Necessary and sufficient conditions for the soft-core van der Waals potential to bind in two dimensions

In the continuum in two dimensions, H = −∇² − g v(r) (ħ = 1, mass ½), with v(r) = 1/(1 + r⁶). For angular momenta m = 1, 2, 3, 5, 6, 7 and 10, bound the coupling at which the first bound state appears.

Bounds and their coefficients are rounded outwards (lower bounds down, sufficient couplings up). The table of lower bounds and the errors come from the printed numbers.

With t = ln r and λ = m, a sector binds exactly when some w(t), which stands for the radial function, has ∫(w′² + λ²w²) dt < g∫q w² dt, where q = r²v. Hölder's inequality and the sharp Sobolev inequality on the line then require g^p I(p) ≥ C(2λ)^(2p−1), with I(p) = ∫q^p dt and C = p^p Γ(p)²/((p − 1)^(p−1) Γ(2p)) (Glaser–Martin–Grosse–Thirring). p = 1 is Bargmann's condition.

I(1) = ∫ r/(1 + r⁶) dr ≈ 0.604600, so g ≥ 3.3079λ
I(5/4) = ∫ r^(3/2)/(1 + r⁶)^(5/4) dr ≈ 0.441592, so g ≥ 4.9584λ^(6/5)
I(3/2) = ∫ r²/(1 + r⁶)^(3/2) dr = 1/3 ≈ 0.333333, so g ≥ 5.3120λ^(4/3)
I(2) = ∫ r³/(1 + r⁶)² dr ≈ 0.201533, so g ≥ 5.1442λ^(3/2)
I(3) = ∫ r⁵/(1 + r⁶)³ dr = 1/12 ≈ 0.0833333, so g ≥ 4.4208λ^(5/3)
I(4) = ∫ r⁷/(1 + r⁶)⁴ dr ≈ 0.0373210, so g ≥ 3.9039λ^(7/4)
I(6) = ∫ r¹¹/(1 + r⁶)⁶ dr = 1/120 ≈ 0.00833333, so g ≥ 3.3135λ^(11/6)
p → ∞ is Hardy's bound. q peaks at r ≈ 0.891, where dq/dr = 2r/(1 + r⁶) − 6r⁷/(1 + r⁶)² vanishes, and q ≤ 0.52914 gives g ≥ 1.8898λ².

The resulting lower bounds on g are:
m | p = 1 | 5/4 | 3/2 | 2 | 3 | 4 | 6 | ∞
1 | 3.30 | 4.95 | 5.312 | 5.14 | 4.42 | 3.90 | 3.31 | 1.88
2 | 6.61 | 11.3 | 13.3 | 14.549 | 14.03 | 13.1 | 11.8 | 7.55
3 | 9.92 | 18.5 | 22.9 | 26.7 | 27.58 | 26.6 | 24.8 | 17.0
5 | 16.5 | 34.2 | 45.4 | 57.5 | 64.63 | 65.26 | 63.3 | 47.2
6 | 19.8 | 42.5 | 57.9 | 75.6 | 87.5 | 89.79 | 88.4 | 68.0
7 | 23.1 | 51.2 | 71.1 | 95.2 | 113.2 | 117.60 | 117.39 | 92.6
10 | 33.0 | 78.5 | 114 | 162 | 205 | 219.5 | 225.74 | 188

Any trial w gives a sufficient coupling, the left side's integral over the right's. Calogero's has a kink at r = R, and the Sobolev optimizers are smooth.
m = 1: min(r/R, R/r) with R = 0.85 gives 2/0.31439, or 6.37. √sech(2 ln(r/0.82)) gives (3π/4)/0.439017, or 5.367.
m = 2: min(r/R, R/r)² with R = 0.86 gives 4/0.20766, or 19.3. sech(2 ln(r/0.84)) gives (16/3)/0.363603, or 14.669.
m = 3: min(r/R, R/r)³ with R = 0.87 gives 6/0.15330, or 39.2. sech²(3 ln(r/0.84)/2) gives (48/5)/0.344420, or 27.88.
m = 5: min(r/R, R/r)⁵ with R = 0.87 gives 10/0.099273, or 100.8. sech³(5 ln(r/0.86)/3) gives (128/7)/0.279008, or 65.539.
m = 6: min(r/R, R/r)⁶ with R = 0.87 gives 12/0.084112, or 142.7. sech³(2 ln(r/0.87)) gives (768/35)/0.243705, or 90.039.
m = 7: min(r/R, R/r)⁷ with R = 0.87 gives 14/0.072879, or 193. sech³(7 ln(r/0.87)/3) gives (128/5)/0.215733, or 118.67.
m = 10: min(r/R, R/r)¹⁰ with R = 0.87 gives 20/0.051866, or 386. sech⁵(2 ln(r/0.87)) gives (10240/231)/0.1961202, or 226.030.

A validated node count gives the true thresholds, and relative errors are measured from the middle of its interval. The table has them for the better upper bound and for the best finite p above. Its last columns share out the latter's loss, unless that is negligible, between the two inequalities, in the true state (uncertified).
m | between | upper bound's error | p | its error | Hölder's share | Sobolev's
1 | 5.3545 and 5.3546 | 0.23% | 3/2 | 0.79% | 78% | 22%
2 | 14.6399 and 14.6400 | 0.20% | 2 | 0.62% | 77% | 23%
3 | 27.766 and 27.767 | 0.41% | 3 | 0.67% | 66% | 34%
5 | 65.4409 and 65.4410 | 0.15% | 4 | 0.28% | 67% | 33%
6 | 89.9695 and 89.9696 | 0.077% | 4 | 0.20% | 74% | 26%
7 | 118.286 and 118.287 | 0.32% | 4 | 0.58% | 64% | 36%
10 | 225.9447 and 225.9448 | 0.038% | 6 | 0.091% | 72% | 28%